A trapped atom with Weyl spin–orbit coupling

A spin-½ particle in three continuum dimensions has H = ½p² + ½r² + ½σ·p, with Pauli matrices σ and ħ = m = 1. Enclose E, the third level of total angular momentum J = 1/2.

Bounds, including intermediate ones, are rounded outwards (lower ones down, upper ones up). Relative gaps and percentages come from the printed numbers.

The oscillator states (n, ℓ) in this sector have ℓ = 0 or 1, and energy 2n + ℓ + 3/2. The term in σ·p joins (n, 0) to (n, 1), with the squared element 0.25(n + 3/2), and (n, 1) to (n + 1, 0), with 0.25(n + 1). The sector is a chain with energies aᵢ and bonds bᵢ from i to i + 1:
i | n, ℓ | aᵢ | bᵢ²
0 | 0, 0 | 1.5 | 0.375
1 | 0, 1 | 2.5 | 0.25
2 | 1, 0 | 3.5 | 0.625
3 | 1, 1 | 4.5 | 0.5
4 | 2, 0 | 5.5 | 0.875
5 | 2, 1 | 6.5 | 0.75
6 | 3, 0 | 7.5 | 1.125
7 | 3, 1 | 8.5 | 1
8 | 4, 0 | 9.5 | 1.375
9 | 4, 1 | 10.5 | 1.25

Cutting the chain gives upper bounds. For lower bounds, Cauchy–Schwarz trades each bond b of the tail for shifts −w and −b²/w of its two sites. If the tail then stays above ε, there are at most as many levels below ε as negative pivots dᵢ = aᵢ − ε − bᵢ²/dᵢ₊₁.

Keep 4 sites, with w alternating between 0.27 and 0.3 from b₃ on. Site 4 becomes 5.5 − 0.3 − 0.5/0.27 ≥ 3.348, and site 5 becomes 6.5 − 0.27 − 0.875/0.3 ≥ 3.313. Every two sites these rise by 1.1 and 1.2. At ε = 3.280:
  d₃ = 1.22 − 0.27 ≈ 0.950
  d₂ = 0.22 − 0.625/0.950 ≈ −0.43789474
  d₁ = −0.78 + 0.25/0.43789474 ≈ −0.209087
  d₀ = −1.78 + 0.375/0.209087 ≈ 0.014
With two negative pivots, E ≥ 3.280. The plain cut at ε = 3.347 has
  d₃ = 1.153
  d₂ = 0.153 − 0.625/1.153 ≈ −0.389064
  d₁ = −0.847 + 0.25/0.389064 ≈ −0.20443
  d₀ = −1.847 + 0.375/0.20443 ≈ −0.013
With three negative pivots, E ≤ 3.347.

Keep 8 sites, with w alternating between 0.17 and 0.2 from b₇ on. Site 8 becomes 9.5 − 0.2 − 1/0.17 ≥ 3.4176470, and site 9 becomes 10.5 − 0.17 − 1.375/0.2 ≥ 3.4550000. Every two sites these rise by 0.53 and 0.75. At ε = 3.2833520:
  d₇ = 5.216648 − 0.17 ≈ 5.046648
  d₆ = 4.216648 − 1.125/5.046648 ≈ 3.99372776
  d₅ = 3.216648 − 0.75/3.99372776 ≈ 3.028853527
  d₄ = 2.216648 − 0.875/3.028853527 ≈ 1.927759814
  d₃ = 1.216648 − 0.5/1.927759814 ≈ 0.957279589
  d₂ = 0.216648 − 0.625/0.957279589 ≈ −0.436243806
  d₁ = −0.783352 + 0.25/0.436243806 ≈ −0.21027796
  d₀ = −1.783352 + 0.375/0.21027796 ≈ 0.0000018
With two negative pivots, E ≥ 3.2833520. The plain cut at ε = 3.2833532 has
  d₇ = 5.2166468
  d₆ = 4.2166468 − 1.125/5.21665 ≈ 4.000991
  d₅ = 3.2166468 − 0.75/4.000991 ≈ 3.02919324
  d₄ = 2.2166468 − 0.875/3.02919324 ≈ 1.92779101
  d₃ = 1.2166468 − 0.5/1.92779101 ≈ 0.957282586
  d₂ = 0.2166468 − 0.625/0.957282586 ≈ −0.436242962
  d₁ = −0.7833532 + 0.25/0.436242962 ≈ −0.210278052
  d₀ = −1.7833532 + 0.375/0.210278052 ≈ −0.00000018
With three negative pivots, E ≤ 3.2833532.

In exact arithmetic, with gaps relative to the oscillator energy 1:
sites | first w | lower | upper | relative gap | seconds
3 | 0.69 | 3.26 | 3.74 | 0.48 | 0.04
4 | 0.27 | 3.280 | 3.347 | 0.067 | 0.04
5 | 0.3 | 3.2829 | 3.2922 | 0.0093 | 0.03
6 | 0.19 | 3.28334 | 3.28394 | 6.0e-4 | 0.04
8 | 0.17 | 3.2833520 | 3.2833532 | 1.2e-6 | 0.04
10 | 0.16 | 3.28335208828 | 3.28335208912 | 8.4e-10 | 0.04

The eigenstate's weights on sites 0 to 7 are about 0.0341, 0.2890, 0.3797, 0.2589, 0.0348, 0.0033, 1.6e-4 and 6.9e-6 (uncertified). Second-order perturbation theory from site 2 gives 3.5 + 0.25/1 − 0.625/1 ≈ 3.125, which is below the best lower bound by 16% of 1.

The lowest level at four values of J:
J | without σ·p | lower | upper
1/2 | 1.5 | 1.18635 | 1.18636
3/2 | 2.5 | 2.03688 | 2.03689
5/2 | 3.5 | 2.90905 | 2.90906
7/2 | 4.5 | 3.79548 | 3.79549
Of these, J = 1/2 is the lowest.